How much do the electrons of the berkelium atom repel?

The berkelium atom has 97 electrons and a fixed nucleus, with H = Σᵢ(−½∇ᵢ² − 97/rᵢ) + W (continuum, nonrelativistic, atomic units), where W sums 1/rᵢⱼ over 4656 pairs. Bound ⟨W⟩ and ⟨Σ1/rᵢ⟩ in an exact ground state, of energy E.

Bounds are rounded outwards (lower ones down, upper ones up). The gap and percentages come from the printed numbers.

The Hartree–Fock determinant [Rn] 5f¹⁰ 7s ⁶I gives E ≤ −29100. So for any number t, a lower bound L on H + tW gives, in the ground state, t⟨W⟩ ≥ L − E ≥ L + 29100. Smearing the 97 electrons to Gaussians of width s lowers their repulsion, and their difference from a screening charge (charges q shaped like exp(−r²/a²)) has a positive Coulomb energy. Dropping that square gives Onsager's inequality W ≥ Σᵢu(rᵢ) − D, with u(r) = maxₛ[Σq erf(r/√(a² + s²))/r − 1/(√(2π)s)] and D = ΣΣqq′/√(π(a² + a′²)). That leaves independent electrons, whose lowest levels we add up. At t = 0, (q, a) = (3.9, 0.022), (15.6, 0.082), (38.6, 0.25), (37, 0.84) gives D ≤ 11359.83 (the unrounded sum of self-energies near 276, 1184, 2378, 650 and cross terms near 809, 677, 194, 2582, 772, 1839). At a few radii, with one term for each Gaussian and the smeared electron's self-energy last, adding the terms as rounded:

r | best s | u(r) | screened charge 97 − ru
0.01 | 0.011 | 170 + 212 + 174 + 50 − 36 = 570 | 91.3
0.03 | 0.016 | 115 + 202 + 173 + 50 − 25 = 515 | 81.6
0.1 | 0.035 | 39.0 + 138.4 + 163.9 + 49.4 − 11.4 = 379.3 | 59.1
0.3 | 0.082 | 13.0 + 52.0 + 114.9 + 47.5 − 4.9 = 222.5 | 30.3
1 | 0.28 | 3.90 + 15.60 + 38.59 + 32.92 − 1.42 = 89.59 | 7.4
3 | 1.2 | 1.30 + 5.20 + 12.86 + 12.29 − 0.33 = 31.32 | 3.0
10 | 4.2 | 0.390 + 1.559 + 3.857 + 3.696 − 0.095 = 9.407 | 2.9

Lower bounds on the filled levels of −½∇² − 97/r + u are 1s² −4151.06, 2s² −732.20, 2p⁶ −711.54, 3s² −188.93, 3p⁶ −178.24, 3d¹⁰ −157.81, 4s² −49.26, 4p⁶ −44.15, 4d¹⁰ −34.47, 4f¹⁴ −20.92, 5s² −10.80, 5p⁶ −8.70, 5d¹⁰ −4.96, 6s² −1.61, 6p⁶ −1.13, 5f¹¹ −0.61, so E ≥ −18202.27 − 11359.83 ≥ −29563. That gap, 463 or 1.6% of the upper bound's size, gets divided by t, so t can't be small, while a large t distorts the atom.

The ground state's kinetic energy is |E| (virial theorem), so rescaling it gives the sharper 2|E| − t⟨W⟩ ≤ 2√(|E||L|). As |E| − √(|E||L|) grows with |E| here, 29100 may stand for |E|. The table shows both versions.

t | L | ⟨W⟩, plain | ⟨W⟩, rescaled
−1 | −44599 | ≤ 15499 | ≤ 13851
−0.7 | −39262 | ≤ 14518 | ≤ 13433
−0.5 | −36074 | ≤ 13948 | ≤ 13200
−0.3 | −33199 | ≤ 13664 | ≤ 13214
−0.2 | −31898 | ≤ 13990 | ≤ 13669
−0.15 | −31281 | ≤ 14540 | ≤ 14278
−0.07 | −30337 | ≤ 17672 | ≤ 17488
0.07 | −28847 | ≥ 3614 | ≥ 3622
0.15 | −28101 | ≥ 6660 | ≥ 6718
0.2 | −27665 | ≥ 7175 | ≥ 7265
0.3 | −26858 | ≥ 7473 | ≥ 7623
0.5 | −25485 | ≥ 7230 | ≥ 7469
0.7 | −24362 | ≥ 6768 | ≥ 7069

At t = −0.5, with u and D multiplied by 0.5, (q, a) = (2.4, 0.017), (9.8, 0.055), (30.4, 0.15), (54.3, 0.38) gives 0.5D ≤ 8002.72 (the unrounded sum of self-energies near 67.6, 348, 1229, 1548 and cross terms near 231, 273, 193, 1052, 782, 2280) and, per electron, the lower bounds 1s² −4377.28, 2s² −908.65, 2p⁶ −897.06, 3s² −317.87, 3p⁶ −311.25, 3d¹⁰ −298.61, 4s² −141.86, 4p⁶ −138.13, 4d¹⁰ −130.99, 4f¹⁴ −120.91, 5s² −76.50, 5p⁶ −74.45, 5d¹⁰ −70.56, 5f¹⁴ −65.20, 5g⁵ −58.82, so H + tW ≥ −28070.90 − 8002.72 ≥ −36074. Hence ⟨W⟩ ≤ 2(29100 − √(29100 × 36074))/(−0.5) ≤ 13200.

At t = 0.3, with u and D multiplied by 1.3, (q, a) = (4.4, 0.024), (16.7, 0.091), (35.8, 0.3), (18.6, 1) gives 1.3D ≤ 10622.76 (the unrounded sum of self-energies near 418, 1589, 2216, 179 and cross terms near 1145, 768, 120, 2797, 454, 936) and, per electron, the lower bounds 1s² −4068.19, 2s² −675.61, 2p⁶ −650.11, 3s² −156.21, 3p⁶ −143.86, 3d¹⁰ −120.35, 4s² −31.83, 4p⁶ −26.55, 4d¹⁰ −16.77, 5s² −4.12, 4f¹⁴ −3.79, 5p⁶ −2.47, 6s² −0.04, 1 at the edge of the continuum −0.01, 5d¹⁰ −0.01, 6p⁶ −0.01, 7s² −0.01, 7p⁶ −0.01, 8s² −0.01, so H + tW ≥ −16234.47 − 10622.76 ≥ −26858. Hence ⟨W⟩ ≥ 2(29100 − √(29100 × 26858))/0.3 ≥ 7623.

So 7623 ≤ ⟨W⟩ ≤ 13200, around the determinant's 10892. The width is 51% of that value and 12 times the energy gap, and rescaling removed 9.9% of the plain interval. The virial theorem also gives 97⟨Σ1/rᵢ⟩ = ⟨W⟩ + 2|E|, so ⟨Σ1/rᵢ⟩ is between (7623 + 58200)/97 ≥ 678 and (13200 + 59126)/97 ≤ 746. The determinant has 2 × 96.4 + 2 × 22.9 + 6 × 23.0 + 2 × 9.1 + 6 × 9.0 + 10 × 9.0 + 2 × 4.2 + 6 × 4.1 + 10 × 3.9 + 14 × 3.7 + 2 × 2.0 + 6 × 1.9 + 10 × 1.6 + 10 × 1.2 + 2 × 0.8 + 6 × 0.7 + 1 × 0.2 ≈ 712, subshell by subshell. The ratio of repulsion to nuclear attraction, ⟨W⟩/(⟨W⟩ + 2|E|), lies between 0.114 and 0.185, where Thomas–Fermi theory has 1/7.